Slowest relaxation of a stirred mixture of 3 species

N particles react by
2A ⇌ A + C, k = 1 forward, 1 back
A + B ⇌ 2B, k = 2 forward, 1 back
A + C ⇌ 2B, k = 4 forward, 1 back
A + C ⇌ B + C, k = 2 forward, 1 back
A + C ⇌ 2C, k = 1 forward, 1 back
B + C ⇌ 2C, k = 1 forward, 2 back
at rates k·nn′/N, or k·n(n − 1)/N for like reactants. Bound the master equation's least nonzero decay rate Δ, over all compositions, as N → ∞.

All bounds are rounded outwards (lower ones down, upper ones up). The percentage width comes from the printed bounds.

Write dp/dt = −Hp/N. Detailed balance holds at A:B:C = 1:2:1, so H is similar to a sum of positive terms hᵢⱼ, one for each pair of particles. Two particles: H = [[2,0,−1,0,0,0], [0,2,0,−2,0,0], [−2,0,8,−2,−1,−2], [0,−2,−4,4,0,0], [0,0,−2,0,2,−4], [0,0,−1,0,−1,6]] on AA,AB,AC,BB,BC,CC. So a pair term has norm at most 10.198.

Upper bounds. The fractions obey a′ = −a² − 2ab − 6ac + 2b² + bc + c², b′ = 2ab + 10ac − 3b² − 2bc + 2c², c′ = a² − 4ac + b² + bc − 3c². Near an equilibrium, linear observables are eigenfunctions up to an error of order 1/√N, so each nonzero eigenvalue x of the linearized dynamics is at least Δ. Its matrix is minus the Jacobian. For example, by composition A:B:C,
1:2:1 has [[12,−7,2], [−14,12,−10], [2,−5,8]]/4, x(2x² − 16x + 23) = 0, so Δ ≤ (8 − 3√2)/2 ≤ 1.8787.

Lower bounds. H² sums products of pair terms that coincide (≥ 0), share one particle (T) or are disjoint (R ≥ 0). If T + tR ≥ κH for n particles and some fixed t, averaging over the n-subsets of N particles gives T + tR(n − 3)/(N − 3) ≥ κH(N − 2)/(n − 2). For large N the left side is at most H², so Δ ≥ κ/(n − 2). For n = 3, κ is the least generalized eigenvalue away from the zero mode. On the class of connected states on which H acts:
AAA,AAB,AAC,ABB,ABC,ACC,BBB,BBC,BCC,CCC: H = [[6,0,−2,0,0,0,0,0,0,0], [0,6,0,−2,−1,0,0,0,0,0], [−6,0,18,−2,−1,−4,0,0,0,0], [0,−4,−8,8,0,0,−6,0,0,0], [0,−2,−4,0,12,−4,−6,−4,−2,0], [0,0,−4,0,−1,22,0,−2,−2,−6], [0,0,0,−4,−4,0,12,0,0,0], [0,0,0,0,−4,−8,0,8,−4,0], [0,0,0,0,−1,−4,0,−2,10,−12], [0,0,0,0,0,−2,0,0,−2,18]], T = [[30,0,−28,2,1,6,0,0,0,0], [0,24,4,−16,−8,4,12,2,0,0], [−84,2,210,−28,−18,−112,18,10,8,18], [24,−32,−112,68,24,24,−84,0,0,0], [12,−16,−72,24,100,−68,−72,−40,4,48], [18,2,−112,6,−17,342,6,−28,−26,−144], [0,16,48,−56,−48,16,108,8,0,0], [0,4,40,0,−40,−112,12,56,−28,72], [0,0,16,0,2,−52,0,−14,80,−228], [0,0,6,0,4,−48,0,6,−38,234]], κ = 0.3339
So Δ ≥ 0.333.

Lower bounds on Δ as n grows. Knabe's version uses only the n-particle gap ε and the pair term's norm, and the other columns are κ/(n − 2):
n | largest matrix | gap ε of H ≥ | Knabe (ε − 10.198)/(n − 2) | t = 0 | t = 1 | t = 100 | seconds
3 | 10 | 2.95 | none | 0.333 | 0.333 | 0.333 | 0.02
4 | 15 | 4.875 | none | 0.755 | 0.981 | 1.826 | 0.03
5 | 21 | 6.775 | none | 0.984 | 1.24 | 1.856 | 0.03
7 | 36 | 10.54 | 0.0684 | 1.22 | 1.47 | 1.868 | 0.04
10 | 66 | 16.19 | 0.749 | 1.38 | 1.61 | 1.8727 | 0.05
15 | 136 | 25.58 | 1.18 | 1.51 | 1.71 | 1.8752 | 0.1
25 | 351 | 44.36 | 1.48 | 1.61 | 1.781 | 1.8768 | 0.7

So 1.8768 ≤ Δ ≤ 1.8787, a width of 0.10% of the upper bound. A worst state (uncertified) at n = 25, t = 100 has mean composition 26:48:26%, against 25:50:25% for the best equilibrium above.